The hyperfine ground state of a metal ion with 15 nuclei

A spin 3/2, S₁, has H = Σ A S₁·I (model values, MHz) with 1 × ⁵¹V (I = 7/2, A = 60), 4 × ¹⁹F (I = 1/2, A = 40), 1 × ¹H (I = 1/2, A = 20), 1 × ¹H (I = 1/2, A = 10), 1 × ¹⁹F (I = 1/2, A = 5), 6 × ¹H (I = 1/2, A = 1) and 1 × ¹⁹F (I = 1/2, A = −30). Bound the lowest energy E₀.

Bounds are rounded outwards (lower ones down, upper ones up), term by term in the sums for δ. Errors come from the printed bounds.

E₀ is at least the sum of the minima of H's parts, and for spins a ≤ b a dot product lies between −a(b+1) and ab. Nucleus by nucleus, E₀ ≥ −60×(3/2)×(7/2 + 1) − 4×40×(1/2)×(3/2 + 1) − 20×(1/2)×(3/2 + 1) − 10×(1/2)×(3/2 + 1) − 5×(1/2)×(3/2 + 1) − 6×1×(1/2)×(3/2 + 1) − 30×(3/2)×(1/2) = −678.75.

Call the groups' total spins S₂ to S₈. A star of bonds has no sign problem, so by Perron–Frobenius the ground state has each at its largest size, K = 7/2 for S₂, 4×1/2 = 2 for S₃, 1/2 for S₄, 1/2 for S₅, 1/2 for S₆, 6×1/2 = 3 for S₇ and 1/2 for S₈. Lieb–Mattis gives its total spin, S = |7/2 + 2 + 1/2 + 1/2 + 1/2 + 3 − 1/2 − 3/2| = 8. The collinear state gives E₀ ≤ −(3/2)×(60×7/2 + 40×2 + 20×1/2 + 10×1/2 + 5×1/2 + 1×3 + 30×1/2) = −488.25, and group by group E₀ ≥ −60×(3/2)×(7/2 + 1) − 40×(3/2)×(2 + 1) − 20×(1/2)×(3/2 + 1) − 10×(1/2)×(3/2 + 1) − 5×(1/2)×(3/2 + 1) − 1×(3/2)×(3 + 1) − 30×(3/2)×(1/2) = −657.25.

Slice the couplings into nested layers, each with one coupling to a sum of spins S(…):
  20 S₁·S₂ ≥ −20×(3/2)×(7/2 + 1) = −135
  20 S₁·S(2,3) ≥ −20×(3/2)×(11/2 + 1) = −195
  10 S₁·S(2,3,4) ≥ −10×(3/2)×(6 + 1) = −105
  5 S₁·S(2,3,4,5) ≥ −5×(3/2)×(13/2 + 1) = −56.25
  4 S₁·S(2…6) ≥ −4×(3/2)×(7 + 1) = −48
  S₁·S(2…7) ≥ −1×(3/2)×(10 + 1) = −16.5
  −30 S₁·S₈ ≥ −30×(3/2)×(1/2) = −22.5
So E₀ ≥ −578.25.

The negative couplings give at least −22.5, and the positive ones can be treated better. Split S₁ into 3 spins 1/2, and minimize each alone. For spin 1/2 and A > 0 the ground state has every group up and the central spin down, mixed with single flip-flops. Its energy is −ΣAK/2 − δ, where the secular equation reads δ = Σ A²K/(2ΣAK + 2δ − A). Here 2ΣAK = 621 and A²K = 60²×7/2 = 12600, 40²×2 = 3200, 20²×1/2 = 200, 10²×1/2 = 50, 5²×1/2 = 12.5, 1²×3 = 3. The right side falls with δ, so upper and lower bounds alternate, starting from half the largest A:
  δ ≤ 30 gives δ ≥ 12600/621 + 3200/641 + 200/661 + 50/671 + 12.5/676 + 3/680 ≥ 20.28 + 4.99 + 0.3 + 0.07 + 0.01 + 0.004 = 25.654
  δ ≥ 25.654 gives δ ≤ 12600/612.308 + 3200/632.308 + 200/652.308 + 50/662.308 + 12.5/667.308 + 3/671.308 ≤ 20.58 + 5.07 + 0.31 + 0.08 + 0.02 + 0.005 = 26.065
  δ ≤ 26.065 gives δ ≥ 12600/613.13 + 3200/633.13 + 200/653.13 + 50/663.13 + 12.5/668.13 + 3/672.13 ≥ 20.55 + 5.054 + 0.306 + 0.075 + 0.018 + 0.004 = 26.007
  δ ≥ 26.007 gives δ ≤ 12600/613.014 + 3200/633.014 + 200/653.014 + 50/663.014 + 12.5/668.014 + 3/672.014 ≤ 20.555 + 5.056 + 0.307 + 0.076 + 0.019 + 0.005 = 26.018
So E₀ ≥ −22.5 − 3×(621/4 + 26.018) = −566.304.

From above, couple spins of sizes a and b to c (a ⊗ b → c), step by step. In a coupled state Sᵢ acts as gᵢS(X) (projection theorem), with g = 1 at first. Joining X to Y adds the energy G times the product S(X)·S(Y), where G = Σ A gᵢgⱼ over the bonds between them:
  Align S(1,8) to 2: g = 1/4 for spin 1/2 and 3/4 for spin 3/2, inner bonds −30×0.75 = −22.5.
  Align S(2,3) to 11/2: g = 4/11 for spin 2 and 7/11 for spin 7/2.
  Align S(4,5,6,7) to 9/2: g = 1/9 for spin 1/2 and 2/3 for spin 3.
  S(1,8) with S(2,3), 2 ⊗ 11/2 → 7/2: product (15.75 − 6 − 35.75)/2 = −13, G = 60×(7/11)×(3/4) + 40×(4/11)×(3/4) = 435/11, energy −5655/11; g scales by (6 − 13)/15.75 = −4/9 and 13/9.
  S(1,2,3,8) with S(4,5,6,7), 7/2 ⊗ 9/2 → 8: product (72 − 15.75 − 24.75)/2 = 15.75, G = 20×(−1/3)×(1/9) + 10×(−1/3)×(1/9) + 5×(−1/3)×(1/9) + 1×(−1/3)×(2/3) = −41/27, energy −287/12.
So E₀ ≤ −22.5 − 5655/11 − 287/12 < −560.50, with S = 8.

Diagonalizing 191 states certifies −564.99 ≤ E₀ ≤ −564.98 MHz. Measured from the upper end, and relative to the 76.73 that it gains below the collinear state, the errors are 148% for nuclei, 120% for groups, 17% for layers, 1.7% for δ and 5.8% for the coupled state. At total Sᶻ = 8, ⟨Sᶻ⟩ ≈ −1.210 for S₁, 3.226 for S₂, 1.910 for S₃, 0.492 for S₄, 0.497 for S₅, 0.499 for S₆, 3.000 for S₇ and −0.414 for S₈.